Band minimum with Rashba spin–orbit coupling, in a hexagonal lattice with plane group p31m

A spin-½ particle in the infinite plane has H = p² + p₁σy − p₂σx + V, where p₁ and p₂ are the components of −i∇ along ∇x and across it (on the side of ∇y), and

V = −0.3 C₁ + 0.3 C₂ + 0.4 C₃ − 0.3 C₄
C₁ = cos x + cos y + cos(x − y)
C₂ = cos(2x − y) + cos(x − 2y) + cos(x + y)
C₃ = sin(2x − y) − sin(x − 2y) − sin(x + y)
C₄ = cos 2x + cos 2y + cos(2x − 2y)

The coordinates are the phases bᵢ·r of the cell's reciprocal basis, so ∇² = ∂x² + ∂x∂y + ∂y², with energies in units of ħ²b₁²/2m. Reciprocal vectors G = (h, j) have integer entries, and |G|² = h² + hj + j². Bound its least energy E₁ over all Bloch vectors.

Bounds are rounded outwards (lower ones down, upper ones up), and squared distances are rounded up. Percentages come from the printed numbers.

Term by term V ≥ −(0.3×3 + 0.3×3 + 0.4×3 + 0.3×3) = −3.9, and subdividing the cell proves V ≥ v = −1.57. First bound E₀, the least energy of p² + V, whose eigenfunction is positive and so fully symmetric.

function | t = p² | mean square
f₁ = 1 | 0 | 1
f₂ = cos x + cos y + cos(x − y) | 1 | 3/2
f₃ = cos(2x − y) + cos(x − 2y) + cos(x + y) | 3 | 3/2
f₄ = sin(2x − y) − sin(x − 2y) − sin(x + y) | 3 | 3/2
f₅ = cos 2x + cos 2y + cos(2x − 2y) | 4 | 3/2
f₆ = cos(3x − 2y) + cos(3x − y) + cos(2x − 3y) + cos(2x + y) + cos(x − 3y) + cos(x + 2y) | 7 | 3
f₇ = sin(3x − 2y) + sin(3x − y) − sin(2x − 3y) − sin(2x + y) − sin(x − 3y) − sin(x + 2y) | 7 | 3
f₈ = cos 3x + cos 3y + cos(3x − 3y) | 9 | 3/2

C₁f₁ = f₂
C₂f₁ = f₃
C₃f₁ = f₄
C₄f₁ = f₅
Vf₁ = −0.3 f₂ + 0.3 f₃ + 0.4 f₄ − 0.3 f₅
C₁f₂ = (3/2) f₁ + f₂ + f₃ + (1/2) f₅
C₂f₂ = f₂ + f₅ + (1/2) f₆
C₃f₂ = (1/2) f₇
C₄f₂ = (1/2) f₂ + f₃ + (1/2) f₆ + (1/2) f₈
Vf₂ = −0.45 f₁ − 0.15 f₂ − 0.6 f₃ + 0.15 f₅ + 0.2 f₇ − 0.15 f₈

Orthogonal to f₁ and f₂, p² + V ≥ t + v ≥ 3 − 1.57 = 1.43. So E = −0.317 is a lower bound if the Schur complement of p² + V − E on f₁ and f₂ is nonnegative. Each other function lowers that by at most the product of its couplings over t + v − E, which leaves [[a, b], [b, c]], with
a = 0.317 − 0.375/1.747 − 0.135/2.747 ≥ 0.0532
c = 1.7505 − 0.54/1.747 − 0.03375/2.747 − 0.12/5.747 − 0.03375/7.747 ≥ 1.4038
|b| = |−0.45 + 0.27/1.747 + 0.0675/2.747| ≤ 0.2709
As a > 0 and ac ≥ b², E₀ ≥ −0.317. From above, f₁ + u f₂ has energy (−0.9 u + 1.275 u²)/(1 + 1.5 u²), and u = 0.3 gives E₀ ≤ −0.136. More functions give −0.2482 ≤ E₀ ≤ −0.2481.

Without V the least energy is min [p² − |p|] = −0.25, so E₁ ≥ −1.820. Multiplying the minimizing spinor plane wave by that eigenfunction gives E₁ ≤ E₀ − 0.25 ≤ −0.498. Completing squares, H = (p₁ + 0.5σy)² + (p₂ − 0.5σx)² − 0.5 + V. A gauge field, even a matrix one, can't bring the kinetic energy below that of the spinor's modulus, so this diamagnetic inequality gives E₁ ≥ E₀ − 0.5 ≥ −0.749. Or give a share s of p² to the spin terms and the rest to V, and add the two parts' least energies. These rows include the best of s = 0.1, 0.2, …, 0.9:

s | spin part ≥ | lattice part ≥ | E₁ ≥
0.4 | −0.625 | −0.361 | −0.986
0.6 | −0.417 | −0.465 | −0.882
0.8 | −0.313 | −0.679 | −0.992

V's symmetries, with the spin turned to match, and time reversal leave 1/12 of the zone, a triangle with corners Γ = (0, 0), M = (1/2, 0) and K = (1/3, 1/3). Keep 146 spinor waves, and use H ≥ p² − |p| − 1.57 on the rest, with |p| ≥ |G| − max |k|, in a Schur complement at energy 0.4, to get a lower matrix. Cut the domain into cells, and let μ be the lower matrix's least eigenvalue at k, which is at most the lowest band there. For any point c, μ − |k − c|² is concave in k, so its least value at the corners bounds the whole cell. With rounded entries, eight triangles give E₁ ≥ −0.589:

corners | μ there | c | squared distance to c | least difference
Γ, (1/4, 0), (1/6, 1/6) | −0.496, −0.544, −0.553 | (0.16, 0.12) | 0.060, 0.012, 0.003 | −0.556
(1/6, 1/6), (1/3, 1/12), (1/4, 1/4) | −0.553, −0.570, −0.577 | (0.28, 0.19) | 0.017, 0.009, 0.003 | −0.580
(1/4, 0), M, (1/6, 1/6) | −0.544, −0.576, −0.553 | (0.38, 0.06) | 0.029, 0.011, 0.035 | −0.588
(1/4, 1/4), (1/3, 1/12), (1/3, 5/24) | −0.577, −0.570, −0.581 | (0.32, 0.19) | 0.005, 0.011, 0.001 | −0.582
(1/4, 1/4), (1/3, 5/24), K | −0.577, −0.581, −0.584 | (0.32, 0.29) | 0.010, 0.006, 0.003 | −0.587
(1/3, 1/12), (5/12, 1/6), (1/3, 5/24) | −0.570, −0.581, −0.581 | (0.38, 0.17) | 0.014, 0.002, 0.002 | −0.584
(1/3, 1/12), M, (5/12, 1/6) | −0.570, −0.576, −0.581 | (0.44, 0.1) | 0.014, 0.008, 0.004 | −0.585
(1/3, 5/24), (5/12, 1/6), K | −0.581, −0.581, −0.584 | (0.37, 0.26) | 0.006, 0.007, 0.005 | −0.589

Ritz's value at (11/32, 5/16), found by the bisection below, gives E₁ ≤ −0.583672. The slack is the distance to the best upper bound, as a share of E₀ − E₁ ≈ 0.336. Now bisect the worst cell repeatedly, each half keeping its parent's bound if that is better. Here the corner values and distances aren't rounded.

method | E₁ ≥ | slack | time
diamagnetic | −0.749 | 49% | –
sharing, s = 0.6 | −0.882 | 89% | –
one triangle | −0.630 | 14% | 19 ms
eight triangles | −0.5874 | 1.1% | 0.2 s
30 triangles | −0.583756 | 0.025% | 1.1 s

So −0.583756 ≤ E₁ ≤ −0.583672. At Γ the band is at least −0.496, so the minimum isn't there. The spin terms gain between 1.34 and 1.35 times what they do without V. At other couplings:

spin–orbit terms times | E₀ − E₁ | without V | a near-best k
0.5 | [0.079, 0.080] | 0.063 | (0.15, 0.15)
1 | [0.335, 0.336] | 0.250 | (0.34, 0.31)
1.5 | [0.723, 0.724] | 0.563 | (0.16, 0.13)